Covering a molecule with small reduced density matrices: 7 electrons in 6 orbitals of the radical cation of hydroxylamine with its N–O bond stretched to 2.60 Å

H₃NO⁺, the radical cation of hydroxylamine (SMILES NO), with its N–O bond stretched from 1.30 to 2.60 Å. Bond lengths in Å: N–H4 1.02. We keep 7 electrons in 6 localized ROHF/cc-pVDZ orbitals of the doublet, and freeze the other 10. Filled in the mean field: 1 = σ(N–H4), 2 = σ(N–O), 3 = p(O). Half filled: 4 = p(N). Empty: 5 = σ*(N–O), 6 = σ*(N–H4).

H = Σ h_pq E_pq + ½ Σ (pq|rs)(E_pq E_rs − δ_qr E_ps), where E_pq = a_p†a_q + b_p†b_q, and a and b annihilate up and down electrons. Our bounds are for this finite model, defined by these rounded integrals, with h_pq = h_qp, (pq|rs) = (qp|rs) = (rs|pq) and all others zero. Repulsion integrals under 3 were replaced by their mean field. All energies are in millihartree.
h11 = −3635, h22 = −3563, h33 = −2903, h44 = −3331, h55 = −3037, h66 = −2533, h12 = −266, h15 = 23, h16 = −429, h25 = −199, h26 = −78, h34 = −6, h56 = 25
(11|11) = 760, (11|22) = 472, (11|33) = 184, (11|44) = 577, (11|55) = 262, (11|66) = 666, (22|22) = 651, (22|33) = 291, (22|44) = 571, (22|55) = 380, (22|66) = 440, (33|33) = 829, (33|44) = 195, (33|55) = 651, (33|66) = 169, (44|44) = 695, (44|55) = 285, (44|66) = 517, (55|55) = 652, (55|66) = 238, (66|66) = 659
(12|12) = 31, (14|14) = 48, (15|15) = 23, (16|16) = 161, (23|23) = 5, (24|24) = 73, (25|25) = 117, (26|26) = 25, (35|35) = 34, (45|45) = 8, (46|46) = 26, (56|56) = 7
(11|12) = 66, (11|15) = −62, (11|16) = 55, (11|25) = 110, (11|26) = 43, (11|34) = 3, (11|56) = −7, (22|12) = 20, (22|15) = −14, (22|16) = 119, (22|25) = 138, (22|26) = 7, (22|34) = 3, (22|56) = −12, (33|12) = −26, (33|15) = 68, (33|16) = 17, (33|25) = −153, (33|26) = −7, (33|34) = −10, (44|12) = 39, (44|15) = −46, (44|16) = 141, (44|25) = 144, (44|26) = 21, (44|34) = 4, (44|56) = −20, (55|12) = −20, (55|15) = 55, (55|16) = 43, (55|25) = −108, (55|26) = −4, (55|34) = −6, (66|12) = 50, (66|15) = −53, (66|16) = −3, (66|25) = 104, (66|26) = 34, (66|34) = 3
(12|16) = 11, (12|25) = 18, (12|26) = 25, (12|56) = 7, (13|35) = 5, (14|24) = 32, (14|46) = 29, (15|16) = −8, (15|25) = −33, (15|26) = 3, (15|56) = 7, (16|25) = 41, (16|26) = 8, (16|56) = −18, (23|35) = −12, (24|45) = 20, (24|46) = 21, (25|26) = 6, (25|34) = 4, (25|56) = −6, (26|56) = 9

We want to raise a lower bound on the energy E of the lowest doublet by treating small clusters of orbitals exactly. Which clusters should they be, and how much does it matter that they agree where they overlap? The variational 2-RDM (two-electron reduced density matrix) lower bound, or bootstrap, is a semidefinite program. Its unknowns are the one- and two-body moments (expectation values), and it minimizes ⟨H⟩ under conditions that the true state meets. The moments that it finds, the minimizer, need not be those of any state. They can be taken real, and averaged over spin rotations and the changes of orbitals' signs that leave H unchanged. For an open shell, averaging over rotations makes the program smaller but the bound weaker. We start with the sum rules ⟨N⟩ = 7, ⟨E_pq N⟩ = 7⟨E_pq⟩ and ⟨S²⟩ = ¾, and with ⟨O†O⟩ ≥ 0 for every O that removes two electrons (the P condition), adds two (Q) or moves one (G). At each step we try several further conditions, and keep the cheapest that gains at least nine tenths as much as the best.

For orbital 1, say, n1 = E11, m1 = 2 − n1, q1 = n1 − 1, S1 is its spin, and z1, s1 and d1 project on zero, single and double occupation. A configuration lists the number of electrons in each orbital. The upper bound comes from a truncated configuration-interaction (CI) trial state, here CI in the configurations 221110, 211120, 121120, 222010, 021112, 111121, 121111 and 011122, at −15098.027. Its main configurations, with their weights rounded down, are 221110 82.7%, 211120 12.8%, 121120 2.8%, 021112 0.59%, 222010 0.41%, 111121 0.28%. We build several such states with the help of full CI, which is affordable here, and pick one with a small error. Full CI also guides the search, by showing how much is left to gain. Numbers are computed in floating point unless they are called proved. Proved bounds are rounded outwards. Unproved energies and gains can be off by 1 in their last digit, as we round them so that they add up. Working uses the printed numbers, an expectation value given without working uses the unrounded moments, and a 0 may be a small number rounded.

Step 1. P, Q and G give −15158.184, which leaves a gap of 60.157. We show a few of the moments, rounded, in units of 10⁻³. We mostly pick ones that differ a lot from the trial state's, or that a test below depends on.
moment | meaning | trial state | minimizer
q3 | excess electrons in p(O) | 4 | 187
q4 | excess electrons in p(N) | −4 | −161
s3 | p(O) singly occupied | 996 | 812
m2q4 | holes in σ(N–O) times excess electrons in p(N) | 0 | 72
q3q5 | excess electrons in p(O) times excess electrons in σ*(N–O) | 0 | −87
S3·S4 | spin correlation of p(O) and p(N) | −700 | −451
E52 | an electron from σ(N–O) to σ*(N–O) | −269 | −17
Against the trial state, the minimizer changes the terms of H that move no electrons by +28.76. Among the others, it saves most on moving an electron from σ(N–O) to σ*(N–O) (−44.10).

Erdahl's T1 condition is ⟨O†O + OO†⟩ ≥ 0 for any sum O of products of three annihilators. The three-body terms cancel. T2 is like T1, but for products of a creator followed by two annihilators. The negative eigenvalues of the whole T1 matrix, over spin orbitals, add up to −297 in those units, with most weight on products of the orbitals 244 (30%), 144 (11%), 146 (11%) and 136 (9%). Those of T2 add up to −1262, led by 3†24 (10%), 2†23 (4%), 3†14 (4%) and 2†24 (4%).

To find the numbered tests, we scan thousands of simple inequalities at the minimizer, and pick a few that it breaks, favouring short ones with a large estimated gain.

(1) X = q3 + q5, the electrons in p(O) and σ*(N–O) less 2, takes integer values, so X² ≥ X.
⟨X⟩ = ⟨q3 + q5⟩ = 187 + 190 = 377
⟨X²⟩ = ⟨2 − s3 − s5 + 2 q3q5⟩ = 2000 − 812 − 745 + 2(−87) = 269
⟨½X(X − 1)⟩ = ½(269) − ½(377) = −54, which is impossible. The trial state gives 0.

(2) An odd number of electrons in σ(N–H4) and σ(N–O) leaves a net spin. With Y = m1 + m2 − 2 q4 − 1 and T = S1 + S2, Y + 2Tz is odd, so its square is at least 1, and averaging over rotations gives 3Y² + 4T² ≥ 3.
⟨Y²⟩ = ⟨5 − m1 − m2 + 4 q4 + 2 z1 + 2 z2 − 4 s4 + 2 m1m2 − 4 m1q4 − 4 m2q4⟩ = 5000 − 71 − 170 + 4(−161) + 2(11) + 2(22) − 4(833) + 2(25) − 4(19) − 4(72) = 535
⟨T²⟩ = ⟨¾ s1 + ¾ s2 + 2 S1·S2⟩ = ¾(49) + ¾(127) + 2(−5) = 122
⟨3Y² + 4T² − 3⟩ = 3(535) + 4(122) − 3000 = −907, which is impossible. The trial state gives 21.9.

We can ask that a few orbitals have a positive reduced density matrix, with only the electron numbers and spins that the other orbitals can complete. Its higher moments are new unknowns, shared with any other condition on those orbitals.
A condition's cost is its number of Lagrange multipliers: one for an equation or inequality, and r(r + 1)/2 for each spin block with r rows, which makes 2034 for P, Q and G. Its least eigenvalue is that of its matrix at the current minimizer, in the moments' units, with a row for each distinct product of operators. Its gain is the rise in the bound when we add it and solve again. A density matrix has a row for each allowed state. Higher moments are chosen to make the least eigenvalue as large as possible, even where kept conditions share them.
We rank the small sets of orbitals by an estimate of their gain, and try the leading ones and a few others.
condition | cost | least eigenvalue | gain
density matrix of {3,5} | 15 | −6.8 | 3.813
density matrix of {1,2,3} | 104 | −0.21 | 0.102
density matrix of {1,2,4} | 104 | −2.8 | 3.374
density matrix of {1,2,6} | 104 | −0.38 | 1.623
density matrix of {2,4,6} | 104 | −2.3 | 3.219
density matrix of {4,5,6} | 104 | −0.64 | 0.543
We keep the density matrix of {3,5}, and the gap falls to 56.344.

T2′ extends T2 by letting each of its two squares add its own single annihilators, on any of the same orbitals, to O. Braces limit O to some orbitals. Doublet or quartet limits O to that spin. Occupation probabilities are only the diagonal of a density matrix: each pattern of up and down electrons on the orbitals gets a nonnegative probability. Three-positivity is ⟨O†O⟩ ≥ 0 for every O with terms of degree one and three, with the three-body moments as new unknowns.
How much of that density matrix was needed? Each of these follows from it, and is tried in its place.
condition | cost | least eigenvalue | gain | part of its gain
T1 on {3,5} | 3 | 50 | 0.000 | 0%
quartet T2 on {3,5} | 3 | 440 | 0.000 | 0%
density matrices of {3} and {5} | 6 | 0.22 | 0.000 | 0%
occupation probabilities of {3,5} | 10 | −6.8 | 3.813 | 100%
T2′ on {3,5} | 81 | 10 | 0.000 | 0%
T1 on {3,5} plus T2′ on {3,5} | 84 | – | 0.000 | 0%
three-positivity on {3,5} | 122 | 0.06 | 0.000 | 0%

Step 2.
moment | meaning | trial state | minimizer
q3 | excess electrons in p(O) | 4 | 216
s3 | p(O) singly occupied | 996 | 783
S3·S4 | spin correlation of p(O) and p(N) | −700 | −424
E21 | an electron from σ(N–H4) to σ(N–O) | 60 | 109
E52 | an electron from σ(N–O) to σ*(N–O) | −269 | −64

An independent density matrix keeps its higher moments to itself, which matters only if it has two or more orbitals in common with another.
condition | cost | least eigenvalue | gain if independent | gain
density matrix of {1,2,4} | 104 | −0.53 | – | 0.343
density matrix of {1,2,6} | 104 | −0.32 | – | 1.553
density matrix of {1,4,6} | 104 | −0.23 | – | 0.887
density matrix of {2,3,5} | 104 | −3.0 | 35.284 | 35.284
density matrix of {2,4,6} | 104 | −0.44 | – | 0.611
density matrix of {3,5,6} | 104 | −0.30 | 0.143 | 0.143
We keep the density matrix of {2,3,5}, and the gap falls to 21.060.

Step 3.
moment | meaning | trial state | minimizer
d6 | σ*(N–H4) doubly occupied | 7 | 14
q3 | excess electrons in p(O) | 4 | 231
s3 | p(O) singly occupied | 996 | 762
S4·S6 | spin correlation of p(N) and σ*(N–H4) | −1 | −6
E52 | an electron from σ(N–O) to σ*(N–O) | −269 | −224

The negative eigenvalues of T1 add up to −366, led by 345 (13%), 126 (11%), 156 (7%) and 146 (7%). Those of T2 add up to −1593, led by 2†14 (4%), 2†24 (3%), 5†16 (3%) and 1†25 (3%).

(3) The spin of σ*(N–H4) can't pair fully with σ(N–H4) and p(N) at once. They have spin j ≤ 1, and its product with a spin ½ is at least −(j + 1)/2. So S6·(S1 + S4) ≥ −s6.
⟨s6 + S1·S6 + S4·S6⟩ = 3 + (−2) + (−6) = −5, which is impossible. The trial state gives 2.8.

condition | cost | least eigenvalue | gain if independent | gain
density matrix of {1,2,6} | 104 | −0.55 | – | 2.006
density matrix of {1,4,6} | 104 | −0.30 | – | 0.720
density matrix of {2,5,6} | 104 | −0.77 | 0.439 | 0.445
density matrix of {3,4,5} | 104 | −3.7 | 0.363 | 0.364
The last addition has raised the gain of the density matrix of {1,2,6} from 1.553 to 2.006. We keep the density matrix of {1,2,6}, and the gap falls to 19.054.

Step 4.
moment | meaning | trial state | minimizer
q3 | excess electrons in p(O) | 4 | 218
s3 | p(O) singly occupied | 996 | 776
m1n6 | holes in σ(N–H4) times electrons in σ*(N–H4) | 32 | 52
S1·S5 | spin correlation of σ(N–H4) and σ*(N–O) | 0 | −15
E52 | an electron from σ(N–O) to σ*(N–O) | −269 | −223
Against the trial state, the minimizer changes the terms of H that move no electrons by +63.88. Among the others, it saves most on moving an electron from σ(N–O) to σ*(N–O) (−19.69), then an electron from σ(N–H4) to σ*(N–O) (−13.65), then a pair from σ(N–O) to σ*(N–O) (−9.82).

(4) An odd number of electrons in σ(N–H4), σ*(N–O) and σ*(N–H4) leaves a net spin. With Y = m1 − q5 − n6 and T = S1 + S5 + S6, Y + 2Tz is odd, so 3Y² + 4T² ≥ 3.
⟨Y²⟩ = ⟨1 + m1 + n6 + 2 z1 − s5 + 2 d6 − 2 m1q5 − 2 m1n6 + 2 q5n6⟩ = 1000 + 75 + 31 + 2(14) − 733 + 2(13) − 2(48) − 2(52) + 2(−2) = 223
⟨T²⟩ = ⟨¾ s1 + ¾ s5 + ¾ s6 + 2 S1·S5 + 2 S1·S6 + 2 S5·S6⟩ = ¾(47) + ¾(733) + ¾(4) + 2(−15) + 2(−1) + 2(0) = 556
⟨3Y² + 4T² − 3⟩ = 3(223) + 4(556) − 3000 = −107, which is impossible. The trial state gives 16.8.

condition | cost | least eigenvalue | gain if independent | gain
density matrix of {1,2,5} | 104 | −0.35 | 0.455 | 0.507
density matrix of {1,4,5} | 104 | −1.3 | – | 0.037
density matrix of {1,4,6} | 104 | −0.16 | 0.275 | 0.359
density matrix of {1,5,6} | 104 | −0.79 | 1.036 | 1.281
density matrix of {2,5,6} | 104 | −0.79 | 0.197 | 0.431
We keep the density matrix of {1,5,6}, and the gap falls to 17.773.

In one more step we solve with 5 conditions, but the one that we would keep narrows the gap by only 4%. We stop without it.

These four additions cost 327. Leaving out each addition in turn would lose 0.000, 36.419, 1.664 and 1.281. So the density matrix of {3,5} could now be dropped. For comparison, P, Q and G would leave 12.714 with the density matrices of all triples at a cost of 2080, or 49.030 with all of T1 at a cost of 2695, or 48.413 with all of T2′ at a cost of 30201.

For the member of the multiplet with Sz = S, which S₊ annihilates, instead of the average over rotations, P, Q and G alone would cost 5772 and leave an energy gap of 53.203.

For the conditions that we kept, the Lagrange multipliers write H as a constant plus terms with nonnegative expectation values (a sum-of-squares certificate, too long to print). Rounding them and the trial state, checking in exact arithmetic and rounding the result outwards proves −15115.800 ≤ E ≤ −15098.027.
Evaluating the certificate in the trial state shows where the remaining gap is, rounded so as to add up: 0.397 in P, 3.936 in Q, 10.980 in G, 0.399 in the density matrix of {2,3,5}, 0.789 in the density matrix of {1,2,6} and 1.272 in the density matrix of {1,5,6}. The other condition has under 0.001. Full CI gives −15100.286, so 2.259 of the gap is the trial state's own error.